Ising model on the triangular bilayer, with J₁, J₁′ and J₂

The infinite triangular bilayer consists of the integer points (x, y, z) with z = 0 or 1, with metric R² = x² + xy + y² + z². Each site has a spin σ = ±1, and H = Σ J σᵢσⱼ, counting each pair once, with couplings labelled by symmetry class.

class | R² | example | pairs per site
1 | 1 | (0,0,0) to (1,0,0), Δz = 0 | 3
1′ | 1 | (0,0,0) to (0,0,1), Δz = ±1 | 1/2
2 | 2 | (0,0,0) to (1,0,1) | 3

Bound the ground-state energy per site, E₀, for (J₁, J₁′, J₂) = (1, 1, 1), (2, −1, −1), (1, −1, 1) and (1, 1, −1).

With spatial averages C = ⟨σᵢσⱼ⟩, the energy per site is E = 3J₁C₁ + (1/2)J₁′C₁′ + 3J₂C₂. An inequality that holds in every state of a small cluster can be averaged over all the cluster's symmetry images. That makes it a linear constraint on these moments in any configuration, periodic or not. Below, a, b, c, … are the values on a cluster's sites, in order, and brackets give the classes of their pairs. Each step adds a constraint that the last optimum violates, and minimizes E again. The steps were picked from a wider search, with the final certificate known.

For (1, 1, 1), E = 3C₁ + (1/2)C₁′ + 3C₂. Term by term, E ≥ −13/2 at the moments (C₁, C₁′, C₂) = (−1, −1, −1).
On the triangle a (0,0,0), b (0,1,0), c (1,0,1) [ab in class 1; ac, bc in 2], ⟨(a+b+c)²⟩ = 3 + 2C₁ + 4C₂ ≥ 1, as the sum is odd, so L₁ = 1 + C₁ + 2C₂ ≥ 0. It was −2 at the last optimum; now linear programming gives E ≥ −7/2 at (−1, −1, 0).
On the equilateral triangle a (0,0,0), b (1,0,0), c (0,1,0) [all pairs in class 1], (a+b+c)² ≥ 1 gives L₂ = 1 + 3C₁ ≥ 0. It was −2; now E ≥ −5/2 at (−1/3, −1, −1/3).
On (0,0,0), (1,0,0), (0,0,1) [ab in 1; ac in 1′; bc in 2], (a+b+c)² ≥ 1 gives L₃ = 1 + C₁ + C₁′ + C₂ ≥ 0. It was −2/3; now E ≥ −13/6 at (−1/3, −1/3, −1/3).
On a (0,0,0), b (1,0,0), c (0,1,0), d (0,0,1), e (1,0,1) [ab, ac, bc, de in 1; ad, be in 1′; ae, bd, cd, ce in 2], ⟨(a+b+c+d+e)²⟩ = 5 + 8C₁ + 4C₁′ + 8C₂ ≥ 1, so L₄ = 1 + 2C₁ + C₁′ + 2C₂ ≥ 0. It was −2/3; now E ≥ −11/6 at (−1/3, 1/3, −1/3).
The certificate is E + 11/6 = L₁ + (1/3)L₂ + (1/2)L₄, in which no term is negative. From above, a search of periodic cells suggests σ = −1 only at (0,0,0), (1,0,0), (0,0,1), with periods (1,1,0), (−1,2,0) (6-site cell). Per cell 12 of 18, 1 of 3 and 12 of 18 pairs are antiparallel, which matches the optimum, so E₀ = −11/6.
Relative to the ordering energy (a uniformly random configuration’s energy minus this one’s), 11/6, the gap went 255%, 91%, 36%, 18%, 0, and dropping one constraint reopens it to 36% (L₁), 36% (L₂) or 18% (L₄). For general couplings the multipliers are (3J₂ − J₁′)/2 on L₁, (6J₁ − J₁′ − 3J₂)/6 on L₂ and J₁′/2 on L₄. Varying J₂ alone, the proof holds for 1/3 ≤ J₂ ≤ 5/3. Below 1/3 the structure is beaten by σ = −1 only where y + z ≡ 0 mod 2 (4-site cell), with moments (−1/3, −1, 1/3). Above 5/3 it is beaten by σ = −1 only where z ≡ 0 mod 2 (2-site cell), with moments (1, −1, −1).

For (2, −1, −1), E = 6C₁ − (1/2)C₁′ − 3C₂. With L₁ to L₄, E ≥ −11/2 at (−1/3, 1, 1).
On the sites of L₁, (a+b−c)² ≥ 1 gives L₅ = 1 + C₁ − 2C₂ ≥ 0. It was −4/3; now E ≥ −7/2 at (−1/3, 1, 1/3).
On the sites of L₃, (a+b−c)² ≥ 1 gives L₆ = 1 + C₁ − C₁′ − C₂ ≥ 0. It was −2/3; now E ≥ −19/6 at (−1/3, 1/3, 1/3).
On the sites of L₄, ⟨(a+b+c−d−e)²⟩ = 5 + 8C₁ − 4C₁′ − 8C₂ ≥ 1, so L₇ = 1 + 2C₁ − C₁′ − 2C₂ ≥ 0. It was −2/3; now E ≥ −17/6 at (−1/3, −1/3, 1/3).
The certificate is E + 17/6 = (4/3)L₂ + L₅ + (1/2)L₇. Take σ = +1 only where x − y + z ≡ 0 mod 3 (6-site cell). Per cell 12 of 18, 2 of 3 and 6 of 18 pairs are antiparallel, which matches the optimum, so E₀ = −17/6.
Relative to the ordering energy, 17/6, the gap went 94%, 24%, 12%, 0, and dropping one constraint reopens it to 24% (L₂), 24% (L₅) or 12% (L₇). The simpler choice of σ = −1 only where y + z ≡ 0 mod 2 (4-site cell) has moments (−1/3, −1, 1/3), so the certificate's nonzero term is L₇ = 2/3, and it lies (1/2)·(2/3) = 1/3 above the lower bound.

For (1, −1, 1), E = 3C₁ − (1/2)C₁′ + 3C₂. With L₁ to L₇, E ≥ −5/2 at (−1/3, 1, −1/3).
The certificate is E + 5/2 = (3/2)L₁ + (1/2)L₂ + (1/2)(1 − C₁′). Take σ = −1 only where y ≡ 0 mod 2 (4-site cell). Per cell 8 of 12, 0 of 2 and 8 of 12 pairs are antiparallel, which matches the optimum, so E₀ = −5/2.
Relative to the ordering energy, 5/2, dropping one constraint reopens the gap to 40% (L₁). Dropping just L₂ costs nothing. As C₂ = −1/3 + (1/2)L₁ − (1/6)L₂, any configuration within ε of E₀ has −1/3 − (1/3)ε ≤ C₂ ≤ −1/3 + (1/3)ε.

For (1, 1, −1), E = 3C₁ + (1/2)C₁′ − 3C₂. With L₁ to L₇, E ≥ −5/2 at (−1/3, −1, 1/3).
The certificate is E + 5/2 = (1/2)L₂ + (3/2)L₅ + (1/2)(1 + C₁′). Take σ = −1 only where y + z ≡ 0 mod 2 (4-site cell). Per cell 8 of 12, 2 of 2 and 4 of 12 pairs are antiparallel, which matches the optimum, so E₀ = −5/2.
Relative to the ordering energy, 5/2, dropping one constraint reopens the gap to 40% (L₅). Dropping just L₂ costs nothing. For general couplings the multipliers are (2J₁ + J₂)/2 on L₂, −3J₂/2 on L₅ and J₁′/2 on (1 + C₁′). Varying J₂ alone, the proof holds for −2 ≤ J₂ ≤ 0.

The searches whose results were kept took 0.4 s.